Two bosons in a double well, in one dimension

Two bosons (ħ = m = 1) move in the continuum on the whole line, in the potential v(x) = −3 exp(−(x + 1)²) − 3 exp(−(x − 1)²). They have the softened dipolar repulsion w(r) = 2/(r² + 0.5625)^(3/2). E is the lowest level, and E′ the second level.

Bounds, including those on v, orbital energies and Onsager's cost, are rounded outwards (lower ones down, upper ones up). Gaps come from the printed numbers.

Cutting the line at ±10 with Neumann conditions can only lower E, and v ≥ −0.001 outside. With one or two particles out there, their repulsion dropped and the rest bounded as below, the energy is at least −2.419 − 0.001 = −2.420 or −2 × 0.001 = −0.002. So a lower bound for |x| < 10 holds on the whole line, up to −2.420.

Inside the cuts, orbitals 1 to 7 have energies of at least −2.419, −1.841, −0.648, −0.015, 0.019, 0.052, 0.169. Dropping w gives E ≥ −2 × 2.419 = −4.838.

Onsager: w is positive definite, so the two particles with countercharges 0.6 and 0.6 at −1 and 1 have energy ≥ 0, self-terms included. In place of their repulsion, v gains 0.6w(|x + 1|) + 0.6w(|x − 1|), at a cost of ½(2 + 0.6² + 0.6²)w(0) + 0.36w(2) ≤ 6.522. The new levels inside the cuts give E ≥ −2 × 0.484 − 6.522 = −7.490, worse than dropping w.

A preliminary trial state gives E ≤ −3.93. Bazley's inequality w ≥ P[P(w + c)⁻¹P]⁻¹P − c holds for any projection P and shift c > 0. If P keeps the orbital products with energy under the cutoff −3.93 + c, all others stay at or above −3.93, and a finite matrix gives the bound. For the orbitals (1,1) alone, ⟨w⟩ ≈ 1.811 would become 1/1.080 − 0.2 ≈ 0.726 at c = 0.2. The cutoff −3.73 keeps (1,1) and (1,2), where 1/(w + 0.2) ≈ [[1.080, 0], [0, 0.669]]. From unrounded entries and orbital energies, H becomes [[−4.110, 0], [0, −2.965]], which gives −4.110. The best trial state's main configurations in the first eight orbitals have these uncertified weights.
orbitals | energy | in that matrix's lowest state | in the best trial state (hard-wall orbitals)
(1,1) | −2 × 2.419 = −4.838 | 1.0000 | 0.6399
(2,2) | −2 × 1.841 = −3.682 | left out | 0.2743
(1,3) | −2.419 − 0.648 = −3.067 | left out | 0.0822
(3,3) | −2 × 0.648 = −1.296 | left out | 0.0014
(1,7) | −2.419 + 0.169 = −2.250 | left out | 0.0004
(2,4) | −1.841 − 0.015 = −1.856 | left out | 0.0003
all others | – | under 0.0005 | 0.0015

Rayleigh–Ritz with walls at ±10 gives upper bounds, and gaps are relative to w's effect, 0.902.
c | cutoff | Neumann states | lower | upper | gap | time
0.2 | −3.73 | 2 | −4.11 | −3.02 | 121% | 40 ms
1.5 | −2.43 | 6 | −3.943 | −3.924 | 2.1% | 40 ms
3 | −0.93 | 24 | −3.9371 | −3.9340 | 0.34% | 40 ms
5 | 1.07 | 78 | −3.93632 | −3.93567 | 0.072% | 50 ms
10 | 6.07 | 248 | −3.936169 | −3.936113 | 0.0062% | 0.11 s
30 | 26.07 | 905 | −3.9361588 | −3.9361565 | 0.00025% | 1.3 s
So −3.9361588 ≤ E ≤ −3.9361565. Removing one particle leaves one particle in [−2.41801, −2.41800], costing 1.5181465 to 1.5181588.

The same method encloses the other state.
state | bound without w (inside the cuts) | main orbitals and weight | lower | upper | minus E
second level | −4.260 | (1,2), 54% | −2.7347359 | −2.7347287 | [1.2014206, 1.2014301]

Other repulsions give:
w | E | E′ − E
0.2/(r² + 0.5625)^(3/2) | [−4.66764, −4.66762] | [0.64622, 0.64628]
0.5/(r² + 0.5625)^(3/2) | [−4.46158, −4.46154] | [0.76489, 0.76503]
1/(r² + 0.5625)^(3/2) | [−4.21911, −4.21907] | [0.96615, 0.96633]
3/(r² + 0.5625)^(3/2) | [−3.75730, −3.75729] | [1.24958, 1.24987]